A strict-correlation bound on the ground state of three electrons hopping on 10 sites of a body-centred cubic lattice

A finite lattice model has three spin-polarized electrons, at most one per site. With coordinates in units of 1/√3, the sites are A (1,1,0), B (0,2,1), C (1,3,2), D (4,0,3), E (2,2,3), F (1,1,4), G (3,1,4), H (3,3,4), J (2,2,5), K (4,4,5). The softened Coulomb pair energy 120/(r + 1) is rounded to w = 60, 56, 46, 41, 40, 36, 34, 34, 31, 30, 27, 25 at squared distances r² = 1, 4/3, 8/3, 11/3, 4, 16/3, 19/3, 20/3, 8, 9, 12, 43/3. With n_i counting the particles on site i, the Hamiltonian is Ĥ = T + W, where W is the total repulsion and T hops with amplitude −t = −3 along the bonds AB, BC, CE, DG, EF, EG, EH, FJ, GJ, HJ, HK. E₀ is its lowest eigenvalue.

Bounds are rounded outwards (lower ones down, upper ones up). Gaps come from the printed numbers.

The pair energies are
   B  C  D  E  F  G  H  J  K
A 60 46 34 41 36 34 31 30 25
B    60 31 46 41 34 34 34 27
C       34 60 46 40 46 41 34
D          46 41 60 41 40 34
E             60 60 60 56 40
F                56 46 60 34
G                   56 60 41
H                      60 60
J                         46

Upper bounds. Without hopping, the best configuration (list of occupied sites) is BDK, with repulsion 31 + 27 + 34 = 92, so E₀ ≤ 92. A trial vector from diagonalizing 120 states gives E₀ ≤ 87.306, with ⟨n⟩ = A 0.40, B 0.57, C 0.03, D 0.87, E 0.01, F 0.01, G 0.11, H 0.04, J 0.01, K 0.95. Gaps are relative to the 4.694 that hopping gains.

Lower bounds. For any potential u, Ĥ = (T + Σ u_i n_i) + (W − Σ u_i n_i). The first part describes free fermions, and is at least the sum of its lowest filled levels, which are rounded down here. The second is classical, and is at least its minimum over the 120 configurations.
1. Take u = 0. The filled levels sum to −8.097 − 4.439 − 3.000 = −15.536. The classical minimum is 92, at BDK. So E₀ ≥ 76.464 (gap 231%).
2. Take the mean field of the trial occupations, Σ_{j≠i} w_ij ⟨n_j⟩, rounded and shifted: u = (31, 21, 58, 10, 69, 52, 65, 70, 57, 0). The filled levels sum to −0.129 + 9.835 + 19.947 = 29.653. The classical minimum is 142 − 193 = −51, at CGH. So E₀ ≥ −21.347 (gap 2315%).
3. Maximize over u, which is Kohn–Sham theory with the strictly correlated functional, and round: u = (3.5, 3, 13, 3, 16.5, 5.5, 10.5, 13.5, 11.5, 0). The filled levels sum to −0.736 − 0.172 + 1.522 = 0.614. The classical minimum is 106 − 20 = 86, at ADH (tied with ADJ, AEK, AFK, AGK, AJK, BDK and CDK). So E₀ ≥ 86.614 (gap 15%).

Before u is rounded, mixtures of the free ground states and of the classical minima share one density, A 0.39, B 0.57, C 0.03, D 0.67, E 0.03, F 0.09, G 0.16, H 0.06, J 0.06, K 0.94 (uncertified). The determinant of the filled levels is itself a trial state, with energy at most 88.3. The gap of 0.692 has two sources: the trial vector lies 0.281 above step 3's sum of levels and 0.411 above its classical minimum. Eight of the vector's likeliest configurations are
configuration | repulsion W | Σu | W − Σu above its minimum | probability
BDK | 31 + 27 + 34 = 92 | 6 | 0 | 0.489
ADK | 34 + 25 + 34 = 93 | 6.5 | 0.5 | 0.309
AGK | 34 + 25 + 41 = 100 | 14 | 0 | 0.052
BGK | 34 + 27 + 41 = 102 | 13.5 | 2.5 | 0.051
CDK | 34 + 34 + 34 = 102 | 16 | 0 | 0.026
BDH | 31 + 34 + 41 = 106 | 19.5 | 0.5 | 0.023
ADH | 34 + 31 + 41 = 106 | 20 | 0 | 0.016
AJK | 30 + 25 + 46 = 101 | 15 | 0 | 0.0074

Changing the hopping, with u optimized anew and each gap relative to that hopping's gain:
t | E₀ ≥, with u = 0 | E₀ ≥, best u | E₀ ≤ | gap
1 | 86.8 | 91.0911 | 91.1299 | 4.5%
3 | 76.4 | 86.614 | 87.306 | 15%
10 | 40.2 | 57.35 | 61.43 | 13%
30 | −63.4 | −41.43 | −35.44 | 4.7%
100 | −425.9 | −400.58 | −394.40 | 1.3%